Is there a gap in a four-state chain with the moves 02 ↔ 11, 03 ↔ 12 and 22 ↔ 31?

Each site of an infinite chain has the states |0⟩, |1⟩, |2⟩, |3⟩, and H = Σhᵢ, where hᵢ acts on 2 consecutive sites as P₁ + P₂ + P₃ + P₄, with orthogonal projectors on
P₁: |02⟩ − 2|11⟩
P₂: |03⟩ − |12⟩
P₃: 2|22⟩ − 3|31⟩
P₄: the span of |10⟩, |30⟩, |33⟩
Bound Δ, the infimum of the positive spectrum over all finite defects and domain walls between zero-energy states.

All bounds are rounded outwards (lower ones down, upper ones up). The percentage width comes from the printed bounds, as does the percentage after “at least”, which is rounded down.

The moves conserve the count N(1) + 2N(2) + 3N(3). Up to period 3, the repeating patterns on which no term acts are 0, 23 and 132.

Upper bounds. H maps a finite defect in such patterns only to other shapes and positions of it, and any positive level among these is at least Δ. A search of hundreds of defects for low levels gave these examples:
- …000 32 000…, …000 122 000… and …000 131 000… form a closed class, which stays in place. On it 26H = [[13,−13,0], [−13,21,−12], [0,−12,44]]. Here the lowest level is (13 − √143)/13 ≤ 0.08014.
- …000 321321…, …000 12 213213…, …000 131 132132… and …000 1302 321321… form a closed class, which stays in place. On it 130H = [[65,−65,0,0], [−65,105,−60,0], [0,−60,194,−52], [0,0,−52,156]]. Here the lowest level is at most 0.06597, a root of 65x⁴ − 260x³ + 331x² − 142x + 8.
- …000 2 2323…, …000 11 2323…, …000 31 3232…, …000 103 3232… and …000 121 3232… form a closed class, which stays in place. On it 130H = [[66,−52,−60,0,0], [−52,169,0,−65,0], [−60,0,155,0,−65], [0,−65,0,325,0], [0,0,−65,0,65]]. Here the lowest level is at most 0.0312704.

On 3 sites, h₁+h₂ splits the strings on which it acts into connected classes. Those with the lowest nonzero levels are:
020 110: [[1,−2], [−2,9]]/5, characteristic polynomial 5x² − 10x + 1, eigenvalues (5 − 2√5)/5, (5 + 2√5)/5
021 102 111: [[1,0,−2], [0,6,−2], [−2,−2,8]]/5, characteristic polynomial (x − 1)(25x² − 50x + 4), eigenvalues (5 − √21)/5, 1, (5 + √21)/5
022 031 103 112 121: [[66,−60,0,−52,0], [−60,155,0,0,−65], [0,0,195,−65,0], [−52,0,−65,169,0], [0,−65,0,0,65]]/130, characteristic polynomial (x − 1)(260x⁴ − 1040x³ + 1220x² − 360x + 9), eigenvalues 0.0275, 0.398, 1, 1.60, …
030 120 (and 1 more with this spectrum): [[3,−1], [−1,1]]/2, characteristic polynomial 2x² − 4x + 1, eigenvalues (2 − √2)/2, (2 + √2)/2
220 310 (and 1 more with this spectrum): [[4,−6], [−6,22]]/13, characteristic polynomial 13x² − 26x + 4, eigenvalues (13 − 3√13)/13, (13 + 3√13)/13
221 302 311: [[20,0,−30], [0,78,−26], [−30,−26,97]]/65, characteristic polynomial (x − 1)(65x² − 130x + 16), eigenvalues (65 − 7√65)/65, 1, (65 + 7√65)/65
222 231 303 312: [[16,−12,0,−12], [−12,18,0,0], [0,0,39,−13], [−12,0,−13,31]]/26, characteristic polynomial 169x⁴ − 676x³ + 855x² − 358x + 18, eigenvalues 0.0579, 0.769, 1.23, 1.94

Lower bounds. Let εₘ be the least nonzero level of m consecutive terms with open ends. Terms more than 1 apart commute, so their products are ≥ 0, and ‖h‖ ≤ 1. Squaring the block and adding its translates, as Knabe did, then gives Δ ≥ (mεₘ − 1)/(m − 1), which no length below makes positive. More flexibly, a semidefinite program makes Σᵢⱼhᵢhⱼ/(m − |i − j|) − γΣhᵢ/m + Y⊗1 − 1⊗Y ≥ 0 on the block, where Y acts on the excited states of m − 1 terms, within each class of strings that they connect. Over all translates Y cancels and only distant products are missing, so H² ≥ γH and Δ ≥ γ.
m | largest matrix | εₘ ≥ | in the class of | unknowns in Y | γ | seconds
2 | 5 | 0.0275 | 022 | 6 | fails (≈ −0.82) | 0.04
3 | 12 | 0.0275 | 0022 | 74 | 0.0167 | 0.4
4 | 31 | 0.0275 | 00022 | 547 | 0.0312703 | 2
5 | 85 | 0.0275 | 000022 | – | not run | 0.5

What mattered at m = 4. Each version of that inequality is limited by a worst block state (uncertified), whose products at distance 0, 1, … add up to about the best γ, in units of its energy. With Y = 0 it has ≈0, ≈0, 50, 50% of its energy on successive terms (averaged over degenerate states), whereas Y forces equal shares.
version | % of its energy in the leading parts of h | products by distance | γ
Y = 0 | P₂: 48, P₄: 24, P₁: 24, P₃: 4 | 1.000, −1.297, ≈0, ≈0 | none
no products beyond distance 1 | P₂: 49, P₄: 34, P₁: 16, P₃: 1 | 1.000, −1.193 | none
full | P₂: 54, P₁: 28, P₄: 13, P₃: 5 | 1.0000, −1.1039, 0.1352, ≈0 | 0.0312703

So 0.0312703 ≤ Δ ≤ 0.0312704, a width of under 0.001% of the upper bound. The level ε₅ ≤ 0.0276, with ≈0, ≈0, ≈0, 50, 50% of its energy on successive terms (averaged over its degenerate states), lies at least 11% below Δ: the ends put it inside the bulk gap.